Delsarte–Yudin bounds for 32 particles on a circle with the soft-core repulsion 1/(1 + r³)

N = 32 classical particles lie on the unit circle in ℝ², and r is the chord between two. The energy E sums 1/(1 + r³) over all 496 pairs, and E₀ is its minimum. Particles may coincide.

Bounds are rounded outwards (lower ones down, upper ones up). Gaps and the slack on the trial come from the printed bounds, and shares of the slack are rounded so that they add up.

Write 1/(1 + r³) as f(t), with t = x·y = 1 − r²/2. For a pair at the angle θ put P_k(t) = cos kθ. By the addition theorem, each structure factor S_k = 1 + (1/16) Σ_pairs P_k(t) is a sum of squares. For h = Σ c_k P_k,
E = 512 c₀ − 16 h(1) + Σ_pairs (f − h) + 16 Σ_(k≥1) c_k S_k,
so E₀ ≥ 512 c₀ − 16 h(1) if h ≤ f and c₁, c₂, … ≥ 0. Numerically f = 0.413 + 0.423 P₁ + 0.155 P₂ + 0.0364 P₃ − 0.00242 P₄ − 0.00945 P₅ − 0.00733 P₆ + … The negative P₄ term rules out h = f.

Linear programs find h, and interval arithmetic proves h ≤ f. The dual optimum (uncertified) gives a particle w partners at each contact point t, and its first negative S_k shows the least degree worth trying next.
degree | t (w) with w ≥ 0.01 | f(t) | lower bound | next S_k ≤ −0.002 (k ≤ 32) | seconds
1 | −0.032 (31) | 0.252 | 125.0 | S₂ = −30 | 0.08
2 | −1 (10.5), 0.467 (20.5) | 0.111, 0.476 | 174.4 | S₃ = −30 | 0.05
3 | −0.777 (13.8), 0.401 (12.6), 1 (4.7) | 0.13, 0.433, 1 | 190.185 | S₄ = −7.9 | 0.03
4 | −0.809 (12.8), 0.309 (12.8), 1 (5.4) | 0.127, 0.381, 1 | 190.414 | – | 0.03

The best of 300 descents puts the particles on 5 sites, to within r = 0.02: 2 sites holding 7 and 3 sites holding 6. Pairs of sites lie at t = −0.868 (×2), −0.781 (×2), −0.730 (×1), 0.221 (×1), 0.293 (×2), 0.367 (×2). Its S_k start 0.0087, 0.0035, 0.050, 1.1, 30, 0.76. Its verified energy gives 190.414 ≤ E₀ ≤ 190.634. Random positions average 204.95, so the correlation energy (the amount that the upper bound saves) is 14.32. Relative to the correlation energy, the gap is 458% at degree 1, 113% at 2, 3.1% at 3 and 1.5% at 4.

A short certificate is exactly
h = 0.40311 + 0.4088 P₁ + 0.1484 P₂ + 0.0363 P₃ + 0.0032 P₄,
with h ≤ f proved on 21 subintervals. It has h(1) = 0.99981 against f(1) = 1, so E₀ ≥ 190.395. Its slack on the trial is 0.239. From unrounded values, the S_k supply 62.5% of that, including S₁ (24.0%), S₂ (3.4%), S₃ (12.1%) and S₄ (23.0%). The table shares out the rest, assigning the trial's pairs to the nearest local minimum of f − h.
t | P₁, P₂, P₃, P₄ | f | h | pairs | share of slack
−0.807 | −0.807, 0.302, 0.319, −0.817 | 0.12706 | 0.12706 | 204 | 8.5%
0.31 | 0.31, −0.808, −0.811, 0.305 | 0.38151 | 0.38150 | 205 | 22.0%
1 | 1, 1, 1, 1 | 1.00000 | 0.99981 | 87 | 7.0%

The same h gives E₀ ≥ 0.201555N² − 0.499905N for every N.
N | lower | trial's sites × occupancy | upper
30 | 166.4023 | 5×6 | 166.4191
31 | 178.197 | 1×7 + 4×6 | 178.373
32 | 190.395 | 2×7 + 3×6 | 190.634
33 | 202.996 | 3×7 + 2×6 | 203.225
34 | 216.000 | 4×7 + 1×6 | 216.161

Must particles come close? If all pairs have r ≥ r₀, h ≤ f is only needed there, and degree 32 gives E ≥ 190.443 for r₀ = 0.02, E ≥ 190.589 for r₀ = 0.05 and E ≥ 192.45 for r₀ = 0.1. The last exceeds the upper bound, so every ground state has a pair with r < 0.1.